Two electrons in He₆¹⁰⁺, with neighbouring nuclei 0.4 bohr apart

Nuclei of charges 2, 2, 2, 2, 2 and 2 are fixed at the corners ±x, ±y and ±z of a regular octahedron of edge 0.4 bohr. In atomic units and in the continuum, an electron has h = −∇²/2 − Σ Zₖ/rₖ. Bound the lowest level E of H = h₁ + h₂ + 1/r₁₂.

Final and intermediate bounds are rounded outwards (lower ones down, upper ones up). Gaps come from the printed bounds.

1. The united atom. Sharing the kinetic energy and the repulsion as 1/6, 1/6, 1/6, 1/6, 1/6, 1/6 makes H an average of ions of charge 12. Their bare ground state has ⟨r₁₂⟩ = 35/192, so Bazley's projection gives E ≥ −144 + min(192/35, 54) = −4848/35 ≥ −138.52.

2. The two lowest levels e₁ and e₂ of h. With K = (κ² − ∇²)/2, each 1/rₖ is K/κ on e^(−κrₖ) and at most K/(2κ) on its K-orthogonal complement (Coulomb Sturmians). In K's inner product their normalized overlap is S = (1 + κd)e^(−κd) at distance d. So h's nth level is at least −κ²/2 if Σ Zₖ + λₙ ≤ 2κ, where λₙ is the nth largest eigenvalue of SₖₗZₗ.
At κ = 7.80, S is at most 0.1820 (d = 0.4) and 0.0657 (d = 0.4√2), and λ₁ is at most the largest row sum:
nuclei 1, 2, 3, 4, 5 and 6: 2 + 8·0.1820 + 2·0.0657 ≤ 3.588
As 12 + 3.588 ≤ 2·7.80, e₁ ≥ −7.80²/2 = −30.42.
At κ = 6.91, S, rounded up by less than 0.001, is 0.238 and 0.099, and by interlacing λ₂ is at most the largest absolute row sum after subtracting 0.237 from every S:
nuclei 1, 2, 3, 4, 5 and 6: 2·0.763 + 8·0.001 + 2·0.139 = 1.812
As 12 + 1.812 ≤ 2·6.91, e₂ ≥ −23.88. Without repulsion, E ≥ −2·30.42 = −60.84.

3. Projecting on the unknown orbital. With Δ = e₂ − e₁, the dipole sum rule limits each coordinate's variance in h's ground state to 1/(2Δ), so ⟨r₁₂⟩ ≤ √(3/Δ) for two electrons in it. Bazley's bound 2e₁ + min(√(Δ/3), Δ) rises with both levels, so their lower bounds may stand in.
E ≥ −2·30.42 + min(√(6.54/3), 6.54) ≥ −59.37.

4. A trial state. Put both electrons in (1 + s)e^(−s) at the centre of charge, with s = 6r. Its kinetic energy is (3/14)·6², its self-repulsion is (5373/12544)·6, and its potential is 6·v(s), with v = 1/s − (1/s + 19/14 + 5s/7 + s²/7)e^(−2s).
Charge 12 at distance 0.4√(1/2): s ≤ 1.6971 and v ≥ 0.46940.
So E ≤ (3/7)·6² − 12·(12·0.46940) + (5373/12544)·6 ≤ −49.59.

Result: −59.37 ≤ E ≤ −49.59. Relative to the trial state's total binding, 49.59, the gaps are 179% (united atom), 22.7% (no repulsion) and 19.7% (sum rule). A Gaussian basis gives e₁ ≈ −26.67 and e₂ ≈ −15.42 (uncertified), with which step 3 would give −51.40.